Seven pairs in 14 levels with a shell gap, with constant pairing

A grain has 14 twofold levels at ε₁, …, ε₁₄ = 0, 1, 2, 3, 4, 5, 6, 8, 9, 10, 11, 12, 13, 14. With b_i† creating a pair in level i and n_i = b_i†b_i = 0 or 1, H = Σ 2ε_i n_i − Σ G_ij b_i†b_j, where G_ij = 0.5 for all i and j. Bound the lowest energy E of 14 electrons that are all paired (3,432 states).

Bounds are rounded outwards (lower ones down, upper ones up). Gaps come from the printed numbers.

The best single filling of seven levels gives E ≤ 42 − 3.5 = 38.5. Second-order perturbation theory lowers that by 0.5²/4 + 0.5²/6 + 0.5²/6 + 0.5²/8 + … (49 terms) ≈ 0.911, to 37.589, which the bounds below show to be over E. ⟨H⟩ is linear in the positive matrix P_ij = ⟨b_i†b_j⟩ of trace 7, and a single pair's energies are ≥ −1.28, 1.31, 3.42, 5.47, …, so E ≥ 7·(−1.28) = −8.96. Yang's cap of 7·8/14 = 4 on P's eigenvalues gives E ≥ 4·(−1.28) + 3·1.31 ≥ −1.19.

Projected BCS gives E ≤ 36.767 and diagonalization gives E ≤ 36.681, a gain of 1.819 on the single filling, and gaps are shares of that. Minimizing ⟨H⟩ under more and more conditions that every state obeys (⪰ 0 marks a Gram matrix) gives lower bounds:
(1) P ⪰ 0, ⟨n_i⟩ ≤ 1 and Σ⟨n_i⟩ = 7 (105 moments, 20 ms): E ≥ 9.671, gap 1485%. This optimum has |P(1,2)| = 1.00, above √((1 − ⟨n₁⟩)(1 − ⟨n₂⟩)) = √((1 − 1.00)(1 − 1.00)), which (2) forbids.
(2) Holes, ⟨b_i b_j†⟩ ⪰ 0 (105 moments, 30 ms): E ≥ 36.218, gap 25%.
(3) Positive density matrices for all 91 sets of two levels (196 moments, 0.2 s): E ≥ 36.218, no gain to these digits.
(4) ⟨n_i n_j⟩ ⪰ 0 and Σ_j ⟨n_i n_j⟩ = 7⟨n_i⟩ (196 moments, 0.2 s): E ≥ 36.574, gap 5.9%.
(5) The 28 matrices ⟨m b_i†b_j + (1 − m) b_j b_i†⟩ ⪰ 0, with m = n_k or 1 − n_k and i, j ≠ k (196 moments, 0.3 s): E ≥ 36.574, no gain to these digits.
(6) Both halves of (5) separately, with Σ_(k≠i,j) ⟨n_k b_i†b_j⟩ = 6 P_ij for i ≠ j (1,288 moments, 2 s): E ≥ 36.590, gap 5.0%.
At (5), dropping (2) gives 36.512, (3) gives 36.218 and (4) gives 36.294.

Some of the moments at some of these optima (uncertified), beside the trial states':
optimum | (1) | (2) | (4) | (6) | projected BCS | diagonalization
⟨n₁⟩ | 1.00 | 0.97 | 0.98 | 0.98 | 0.99 | 0.99
⟨n₄⟩ | 1.00 | 0.93 | 0.97 | 0.97 | 0.97 | 0.97
⟨n₅⟩ | 1.00 | 0.90 | 0.95 | 0.95 | 0.96 | 0.95
⟨n₆⟩ | 0.96 | 0.83 | 0.92 | 0.92 | 0.93 | 0.93
⟨n₇⟩ | 0.45 | 0.74 | 0.85 | 0.86 | 0.88 | 0.87
⟨n₈⟩ | 0.17 | 0.26 | 0.15 | 0.14 | 0.12 | 0.13
⟨n₉⟩ | 0.12 | 0.17 | 0.08 | 0.08 | 0.07 | 0.07
⟨n₁₀⟩ | 0.09 | 0.10 | 0.05 | 0.05 | 0.04 | 0.05
⟨n₁₁⟩ | 0.07 | 0.07 | 0.03 | 0.03 | 0.03 | 0.03
⟨n₁₄⟩ | 0.04 | 0.03 | 0.02 | 0.02 | 0.01 | 0.01
P(7,1) | 0.67 | 0.08 | 0.04 | 0.04 | 0.04 | 0.04
P(7,6) | 0.66 | 0.21 | 0.09 | 0.09 | 0.09 | 0.09
P(7,8) | 0.28 | 0.37 | 0.27 | 0.26 | 0.20 | 0.22
P(7,9) | 0.23 | 0.29 | 0.18 | 0.18 | 0.15 | 0.16
P(7,14) | 0.13 | 0.10 | 0.07 | 0.07 | 0.07 | 0.07
P's top eigenvalue | 7.00 | 2.08 | 1.53 | 1.53 | 1.44 | 1.47

So E is 36.590 to 36.681, with the lower bound from step (6), whose own certificate isn't printed. Other sectors are bounded by separate runs of step (6) and of the trial states. With levels 7 and 8 blocked by single electrons (energy 6 + 8) and six pairs in the rest, the total is 40.182 to 40.195. Breaking that pair changes the energy by 3.501 to 3.605, against 2 without interaction. With levels 6 and 8 blocked by single electrons (energy 5 + 8) and six pairs in the rest, the total is 41.110 to 41.127. Breaking that pair changes the energy by 4.429 to 4.537, against 3 without interaction.